Moment bounds for ions of spin 1/2 and 1 bridged by a radical ligand

The cluster has six orbitals and four electrons, with model parameters in eV:
- ion A: orbitals d₁ and d₂ at ε = −2, with d₁ raised by 0.5; U = 6, J = 1
- ligand L: orbital π at ε = −0.5; U = 3
- ion B: orbitals d₁, d₂ and d₃ at ε = −5, with d₁ raised by 0.5; U = 6, J = 1
Each atom has Σ εᵢnᵢ + U Σ nᵢ↑nᵢ↓, plus Kanamori's (U − 5J/2)nᵢnⱼ − 2J Sᵢ·Sⱼ + J(c†ᵢ↑c†ᵢ↓cⱼ↓cⱼ↑ + h.c.) for each pair of its orbitals. The hopping −t Σσ (c†ᵢσ cⱼσ + h.c.) has t = 0.5 for A(d₁)–L(π) and B(d₁)–L(π); t = 0.3 for A(d₁)–B(d₁).

E(S) is this finite model's lowest energy with total spin S, measured from −9.5 eV, the rounded minimum without hopping. Do high-degree operators on single atoms or bilinears between atoms give the better lower bound?

Bounds are rounded outwards (lower ones down, upper ones up). Gaps and percentages come from the printed numbers, and those marked ≤ are rounded up.

Writing n(s) for n electrons with spin s, the interacting atoms have these lowest energies at and near their fillings:
- A: 0(0) at 0; 1(1/2) at −2; 2(0) at 1.382; 2(1) at −0.5
- L: 0(0) at 0; 1(1/2) at −0.5; 2(0) at 2
- B: 1(1/2) at −5; 2(0) at −5; 2(1) at −7; 3(1/2) at −2.618; 3(3/2) at −5.5

Without hopping, a lowest state has 1(1/2) on A, 1(1/2) on L and 2(1) on B, at −2 − 0.5 − 7. With it, numerical eigenvectors give E(0) ≤ −0.17779, E(1) ≤ −0.22578 and E(2) ≤ −0.25566. For certified lower bounds we minimize ⟨H⟩ over symmetric moments that make ⟨X†Y⟩ positive semidefinite for X and Y in one list for the whole cluster, in a state annihilated by Σnᵢ − 4, by the total Sᶻ − S and S⁺, and by operators that lead to an impossible sector. The list always has 1, c, c† and the bilinears within each atom.

One route adds the bilinears between atoms, which gives the D, Q and G conditions. The other makes each interacting atom's density matrix positive, and adds the spin-½ parts of its cubic operators c†cc and quintic ones c†c†ccc, with adjoints, in which just one orbital, a hopping one, appears an odd number of times. For example, with A's orbitals numbered in order, the commutator of c₁↑ with that atom's energy is −1.5c₁↑ + 6n₁↓c₁↑ + 3n₂↑c₁↑ + 4n₂↓c₁↑ − S⁻₂c₁↓ + c†₁↓c₂↓c₂↑. Spin dressing adds Sᶻc↑ + S⁻c↓, with an ion's spin and another atom's hopping electron.

constraints | moments for each S | seconds | E(0) ≥ | E(1) ≥ | E(2) ≥ | gap/|E(1)|
atomic density matrices | 68, 129, 129 | 0.3 | −1.215 | −1.150 | −0.25571 | 409%
those + cubic | 110, 213, 213 | 0.4 | −0.2413 | −0.3197 | −0.25568 | 42%
those + cubic + quintic | 248, 489, 489 | 2.5 | −0.1963 | −0.2828 | −0.25568 | 25%
DQG | 79, 170, 170 | 0.4 | −0.17780 | −0.22660 | −0.25567 | 0.36%
DQG + atomic density matrices | 101, 213, 213 | 0.5 | −0.17780 | −0.22595 | −0.25567 | 0.075%
both routes | 263, 537, 537 | 4.0 | −0.17780 | −0.22579 | −0.25567 | ≤0.01%
both + spin dressing | 333, 698, 698 | 5.9 | −0.17780 | −0.22579 | −0.25567 | ≤0.01%

For the triplet, which hopping takes down to −0.226 eV, the atomic route leaves 70 times the gap that DQG does. The trial states put the triplet 29.88 meV above the quintet, and the table proves at least 29.87 meV. These are some uncertified optimal moments for S = 1, each rounded on its own, where a hop is Σσ (c†c + h.c.).

mean of | first row | with cubic | DQG | last row | trial state, symmetrized
electrons in A(d₁) | 0.506 | 0.131 | 0.048 | 0.046 | 0.046
electrons in A(d₂) | 0.494 | 0.945 | 0.998 | 1.000 | 1.000
electrons in L(π) | 1.000 | 0.849 | 0.903 | 0.903 | 0.903
electrons in B(d₁) | 0.415 | 0.127 | 0.054 | 0.050 | 0.050
electrons in B(d₂) | 0.793 | 0.974 | 0.999 | 1.000 | 1.000
spin squared on A | 0.750 | 0.846 | 0.796 | 0.798 | 0.798
spin squared on B | 1.985 | 2.130 | 2.086 | 2.082 | 2.082
hop A(d₁)–L(π) | 1.423 | 0.623 | 0.395 | 0.400 | 0.400
hop A(d₁)–B(d₁) | 0.911 | 0.203 | 0.090 | 0.088 | 0.088
hop L(π)–B(d₁) | 1.281 | 0.612 | 0.425 | 0.416 | 0.416
spin product of A and B | 0.010 | −0.339 | −1.001 | −0.999 | −0.999

Scaling every hopping changes the comparison as follows, leaving out S = 2 (within 1 meV throughout).

S | factor | E(S) ≤ | with cubic | gap | DQG | gap
0 | 0.25 | −0.011126 | −0.01180 | 6.1% | −0.011128 | ≤0.02%
0 | 0.5 | −0.044868 | −0.0509 | 13% | −0.044869 | ≤0.01%
0 | 2 | −0.8313 | −1.167 | 40% | −0.952 | 15%
0 | 4 | −3.7107 | −4.001 | 7.8% | −3.826 | 3.1%
1 | 0.25 | −0.014176 | −0.0166 | 17% | −0.014203 | 0.19%
1 | 0.5 | −0.05735 | −0.0713 | 24% | −0.05748 | 0.23%
1 | 2 | −0.9540 | −1.250 | 31% | −0.9933 | 4.1%
1 | 4 | −3.8566 | −4.033 | 4.6% | −3.8809 | 0.63%